Free energy of the spin-½ Ising ferromagnet in a tilted field on the fluorite net with two types of bond at T = 3

The infinite fluorite net has sites A, B and C in each cell (x,y,z). With a bare letter meaning cell 0, the bonds of type 1 are the translates of A–B, A–B(−1,0,0), A–B(0,−1,0), B–C, B–C(−1,0,0) and B–C(0,−1,0); those of type 2 are the translates of A–B(0,0,−1) and B–C(0,0,−1). Each site has Pauli matrices X, Y, Z, and H is the sum of −ZᵢZⱼ over bonds of type 1, −(1/2) ZᵢZⱼ over bonds of type 2 and −2 Xᵢ − 2 Zᵢ over sites. Bound f = −T ln tr e^(−H/T) per site.

Bounds are rounded outwards (lower ones down, upper ones up). Gaps and their scale Δ come from the printed numbers, and Δ is rounded up.

Cover the lattice with copies of a tile of N sites. The product of their Gibbs states gives Nf ≤ −T ln tr e^(−H_tile/T) + ⟨cut bonds⟩ (Gibbs–Bogoliubov).

The tile 1 = A, 2 = B, 3 = C has these levels.
−9.735, −3.128, −2√2, −1.560, 2.373, 2√2, 4.187, 7.864
With them unrounded, the trace is e^(3.245) + e^(1.04) + e^(0.94) + e^(0.52) + e^(−0.79) + … ≈ 33.914, and the cut bonds add −2.2234, so f ≤ −4.2649.

These are the bounds from the tiles found to keep the most squared coupling, with times that leave out that search.
N | bonds kept | f ≤ | time
3 | 2 of 8 | −4.2649 | <0.01 s
6 | 6 of 16 | −4.4346 | 0.01 s
9 | 11 of 24 | −4.5197 | 0.2 s

Now order the sites by z, then y, then x, then letter. Give each a shield, a few earlier sites, and let h be its bonds to earlier sites plus its field. By strong subadditivity, f is at least the mean over sites of ⟨h⟩ − T[S(site and shield) − S(shield)]. Each term alone is at least −T ln λmax(R), where R is e^(−h/T) traced over the site.
A has the earlier neighbours B(−1,0,0), B(0,−1,0), B(0,0,−1), and R has eigenvalues 2.491 (×2), 2.736 (×2), 3.251 (×2), 4.094, 5.356. Its shield then grows by C(−1,0,0).
B has the earlier neighbours A, C(−1,0,0), C(0,−1,0), C(0,0,−1), and R has eigenvalues 2.491 (×4), 2.736 (×4), 3.251 (×3), 4.094 (×3), 5.356, 7.176.
C has the earlier neighbour B, and R has eigenvalues 2.582, 3.627. Its shield then grows by C(1,−1,0), C(0,1,−1), C(1,0,−1).
So −ln(5.356 × 7.176 × 3.627) gives f ≥ −4.94. The Markov entropy decomposition instead minimizes that mean over density matrices that agree wherever their images under H's symmetries overlap, with shields grown to k sites. Its gap to the best tiling's f ≤ −4.5197 is given relative to Δ = 2.62, the most that the best lower bound lets f lie below −T ln 2.
k | unknown averages | f ≥ | gap/Δ | time
1 | 390 | −4.6987 | 6.8% | 1 s
2 | 409 | −4.6959 | 6.7% | 1 s
3 | 502 | −4.6949 | 6.7% | 1 s
4 | 1184 | −4.6943 | 6.7% | 7 s

These are some uncertified averages in the density matrices that attain those bounds.
average | k = 1 | k = 2 | k = 4
⟨ZZ⟩ on A, B | 0.858 | 0.860 | 0.862
⟨ZZ⟩ on A, B(0,0,−1) | 0.857 | 0.860 | 0.861
⟨X⟩ on A | 0.335 | 0.336 | 0.335
⟨Z⟩ on A | 0.887 | 0.891 | 0.893
⟨X⟩ on B | 0.238 | 0.237 | 0.237
⟨Z⟩ on B | 0.951 | 0.956 | 0.960
⟨ZZ⟩ on B(−1,0,0), B(0,−1,0) | 0.942 | 0.942 | 0.940
⟨ZZ⟩ on B(−1,0,0), B(0,0,−1) | 0.942 | 0.942 | 0.940
⟨ZZ⟩ on A, C(−1,0,0) | 0.886 | 0.846 | 0.800

For comparison, the high-temperature series −T ln 2 − (61/12)T⁻¹ − (28/3)T⁻² − (9559/288)T⁻³ is no bound. It is set beside the bounds on f here.
T | k = 1 ≥ | tiles ≤ | series
12 | −8.946 | −8.781 | −8.825
6 | −5.529 | −5.274 | −5.419
3 | −4.699 | −4.519 | −6.040
3/2 | −4.647 | −4.559 | −18.411
3/4 | −4.646 | −4.567 | −102.565